Bosons with three-body repulsion on the simple cubic lattice at filling 1

Each site of the infinite simple cubic lattice holds any number of bosons, n = b†b. A site has 6 neighbours.
H = −Σ_⟨ij⟩ K_ij + Σ u_i, with K_ij = b_i†b_j + h.c. and u = −2n(n − 1) + 4n(n − 1)(n − 2).
Bound e, the lowest energy per site at mean density ⟨n⟩ = 1.

Bounds and percentage ranges are rounded outwards (lower ends down, upper ends up). Gaps and other percentages come from the printed numbers.

Anderson's bound writes H as a sum of overlapping cluster Hamiltonians h, each at least its lowest level. A chemical potential handles the density: replacing u by v = u + 5.3n shifts e by 5.3. Each h conserves N = Σ n, so small N can be diagonalized (levels at or near the minimum are rounded down, to certified floors). For the tail of large N, h is bounded by a sum of one-site floors, since ±K_ij ≤ n_i + n_j.
A bond has h = −K₁₂ + (1/6)(v₁ + v₂). On |1, 1⟩, |2, 0⟩ (symmetrized) it is [53/30, −2; −2, 1.1]. For N = 0…4 the lowest levels are 0, −0.117, −0.5943, −0.589, −0.052. For whole n the floor is (2/3)n³ − (7/3)n² + 1.55n ≥ 3n − 7.35 on each end, so h ≥ 3N − 14.7, which is at least 0.3 from N = 5 on. So e ≥ −5.3 + 3 × (−0.5943) ≥ −7.083.

For the star of bonds around a site, let h be 0.52u + 2.86n at the centre, plus the mean of 0.48u + 2.89n − 3K over its 6 neighbours. For N = 0…10 the lowest levels are 0, −0.036, −0.195, −0.362, −0.507, −0.612, −0.671, −0.6797, −0.632, −0.521, −0.336, and none is below −0.060 from there to N = 17. For whole n the floor is 2.08n³ − 7.28n² + 5.06n ≥ n − 4.36 on the centre and 0.32n³ − 1.12n² + (469/600)n ≥ n − 707/300 on each of 6 tips, so h ≥ N − 18.5, which is at least −0.5 from N = 18 on. The stars add up to H with u replaced by u + 5.75n, so e ≥ −5.75 − 0.6797 ≥ −6.430.

Trial states bound e from above. The best Gutzwiller product of one-site states that was found has probabilities P(0), P(1), … ≈ 0.314, 0.398, 0.264, 0.024, <0.001, … with |⟨b⟩| = 0.96. From its unrounded amplitudes, on-site energy −0.7439 and hopping −5.47906 give e ≤ −6.222. Products of clusters of 2 sites, holding 1/6 of the bonds, give −6.230. Those of 4 sites, holding 1/3 of the bonds, give −6.237.

In the table, a cluster's bonds first have equal weights within a class, each with its share of its ends. Then each u, n and bond gets its own weight. The chemical potential is optimized for every entry. Sectors up to the listed N are certified one by one, on symmetric states, which hold the lowest level by Perron–Frobenius. Gaps from the reweighted bounds to −6.237 are relative to T = 5.49, the size of the hopping energy in the cluster product.
clusters | sites | N ≤ | states in the largest sector | e ≥ (equal) | e ≥ (reweighted) | gap | seconds
bonds | 2 | 24 | 13 | −7.083 | −7.083 | 15% | 0.07
4-rings | 4 | 10 | 47 | −6.599 | −6.599 | 6.6% | 0.04
two 4-rings on one bond | 6, 6 | 15 | 3936 | −6.495 | −6.484 | 4.5% | 2
stars | 7 | 17 | 797 | −6.430 | −6.430 | 3.5% | 0.6

For the stars, leaving the weights of n or of u unoptimized gives −6.430 or −6.430. With all weights free, also making equivalent sites agree on every P(n) up to n = 4 gives −6.429. At the reweighted optimum (−6.430) the 7-site cluster has N = 7, and P(n) ≈ 0.307, 0.408, 0.265, 0.020, <0.001, … on a site of degree 6, against 0.313, 0.399, 0.264, 0.024, <0.001, … in the cluster product. Thus −6.429 ≤ e ≤ −6.237, and the Gutzwiller bound is too high by 0.27% to 3.8% of T.

With the hopping scaled by s, using reweighted stars:
s | e ≥ | Gutzwiller e ≤ | its largest |⟨b⟩|
1/4 | −2.460 | −2.398 | 0.83
1/2 | −3.689 | −3.570 | 0.92
3/4 | −5.037 | −4.870 | 0.94
5/4 | −7.847 | −7.605 | 0.96
3/2 | −9.280 | −9.006 | 0.97
2 | −12.174 | −11.848 | 0.98
As e is concave in s, the true hopping energy at s = 1 is at least (−12.174 + 6.237)/1 = −5.937 and at most (−6.237 + 3.689)/0.5 = −5.096.